A moment bootstrap for the infinite-U Hubbard model on the kagome lattice at n = 7/9

Spin-½ electrons move on an infinite two-dimensional lattice with sites A, B and C in each cell, and the operators c are projected so that no site is doubly occupied. Each cell's bonds, with the far end's cell offset in brackets, are A–B, A–C, B–C, B–A(1,0), C–A(0,1), B–C(1,−1). Each site has four bonds.

  H = −Σ_bonds t T_ij,

with T_ij = Σ_σ (c†_iσ c_jσ + h.c.) and n_i = n_i↑ + n_i↓. Here t = −1. There are n = 7/9 electrons per site, or 7/3 per cell, and e is the ground-state energy per site. Which families of operators raise the lower bound on e most?

Bounds on e are rounded outwards (lower ones down, upper ones up). Gaps and percentages come from the rounded bounds.

For any operators O_a, the matrix ⟨O_a† O_b⟩ is positive semidefinite. The expectation values (moments) of a ground state averaged over the symmetries of H obey this. So the least energy of all symmetric moments that do, and that have the given density, is a lower bound, which a sum of squares certifies. Sites are named by position, so B10 is site B of cell (1,0). The equation of motion
  [c↑(A11), H] = [c↑(B01) + c↑(C10) + c↑(B11) + c↑(C11)] − 0.5 n(A11) [c↑(B01) + c↑(C10) + c↑(B11) + c↑(C11)] + (S(A11)·σ [c(B01) + c(C10) + c(B11) + c(C11)])↑
suggests which O to try, with S_i the spin at i and σ the Pauli matrices.

Positive density matrices on single bonds, kept throughout, give e ≥ −0.8889. At that optimum the amplitudes g = ⟨c†_i↑ c_j↑⟩ around a site have Σg² = 4 × 0.111² ≈ 0.049, within Pauli's limit ⟨n↑⟩(1 − ⟨n↑⟩) = 0.389 × 0.611 ≈ 0.238. Operators are taken from windows: those of radius 0 to 5, counted in bonds, around the sites A00 B00 hold 2, 7, 17, 32, 52 and 75 sites. Taking as O every c_i and c†_i in the largest window gains nothing at this precision. That optimum has Σg² = 4 × 0.111² ≈ 0.049. The site is empty, spin up or spin down with probabilities 0.222, 0.389 and 0.389, and Cauchy–Schwarz limits Σg² to 0.222 × 0.389 ≈ 0.086.

Upper bounds come from trial states. Uncorrelated sites, filled at random, have energy 0. A Fermi sea with one fixed spin direction on each site (a net spin of 0.39 per site) gives e ≤ −0.6580. Separate strips holding 8/9 of the bonds, in matrix-product states of bond dimension 50, give e ≤ −0.6260. A gap is the distance from a lower bound to −0.6580, relative to the energy 0.6580 gained over the uncorrelated sites.

Each round now tries every remaining family and keeps the best. One-site operators fill the window of radius 2, and the others that of radius 1, which has 9 bonds. Here a pair i, j is a bond; a triple i, j, k is any three connected sites; l is two bonds from i; ñ_i = n_i − 2/3. Adjoints and all spin components are included. The 5-site ρ is the density matrix of the sites A01 B01 C01 C10 A11. A ground state also has ⟨[H, O]⟩ = 0, which is tried for number-conserving O of low degree whose equation needs no new moments. Trials above a size limit were skipped. Each entry is the rise of the rounded lower bound, in percent of the distance 0.2309 from −0.8889 to the upper bound, and 0 stands for anything under 0.05.
family | new moments at first | round 1 | round 2 | round 3 | round 4
{n_i, S_i, c†_i c_j} | 98 | 50.0 | 11.2 | 0.3 | 0
c_i c_j | 22 | 0 | 10.8 | 0 | 0
ñ_i c_j | 141 | 18.0 | 14.0 | 1.2 | not tried
S_i c_j | 171 | 51.4 | kept | kept | kept
S_i S_j | 29 | 0 | 0 | 0 | 0
ñ_i ñ_j | 13 | 0 | 0 | 0 | 0
c†_i c_j c_k | 977 | 3.6 | 13.9 | 2.9 | kept
c_i c_j c_k | 150 | 0 | 0 | 0.2 | 0.7
S_i c_l | 255 | 0 | 1.1 | 0.3 | not tried
S_i S_l | 35 | 0 | 0 | 0 | 0
5-site ρ | 182 | 41.6 | 17.3 | kept | kept
⟨[H, O]⟩ = 0 | 0 | no equations | no equations | no equations | no equations
Once S_i c_j is in, the gain from c_i c_j grows from 0% to 10.8%. Once S_i c_j is in, the gain from c†_i c_j c_k grows from 3.6% to 13.9%. Most of what {n_i, S_i, c†_i c_j} offered in round 1 is also supplied by S_i c_j.

In the ladder each row adds to those above it. The last columns are some uncertified means at one optimum. Sums and limits use their unrounded values.
added | moments | largest matrix | seconds for this solve alone | lower bound | gap | T_ij | S_i·S_j | Σg² | its Cauchy–Schwarz limit
bonds only | 4 | 2 | <0.1 | −0.8889 | 35% | −0.444 | −0.203 | 0.049 | 0.086
c_i | 59 | 75 | 0.1 | −0.8889 | 35% | −0.444 | −0.147 | 0.049 | 0.086
S_i c_j | 230 | 93 | 0.4 | −0.7702 | 17% | −0.385 | 0.052 | 0.037 | 0.086
5-site ρ | 385 | 93 | 0.7 | −0.7302 | 11% | −0.365 | 0.030 | 0.033 | 0.086
c†_i c_j c_k | 1466 | 159 | 8 | −0.7235 | 10% | −0.362 | 0.027 | 0.033 | 0.086
c_i c_j c_k | 1480 | 159 | 6 | −0.7218 | 9.7% | −0.361 | 0.023 | 0.033 | 0.086
all the others at once | 2268 | 193 | 18 | −0.7196 | 9.4% | −0.360 | 0.031 | 0.032 | 0.086

From the bound −0.7218 after round 4, leaving out c_i costs 0.0285; S_i c_j costs 0.0237; c†_i c_j c_k costs 0.0079; 5-site ρ costs 0.0030; c_i c_j c_k costs 0.0017.

Result: −0.7196 ≤ e ≤ −0.6580, a gap of 9.4%.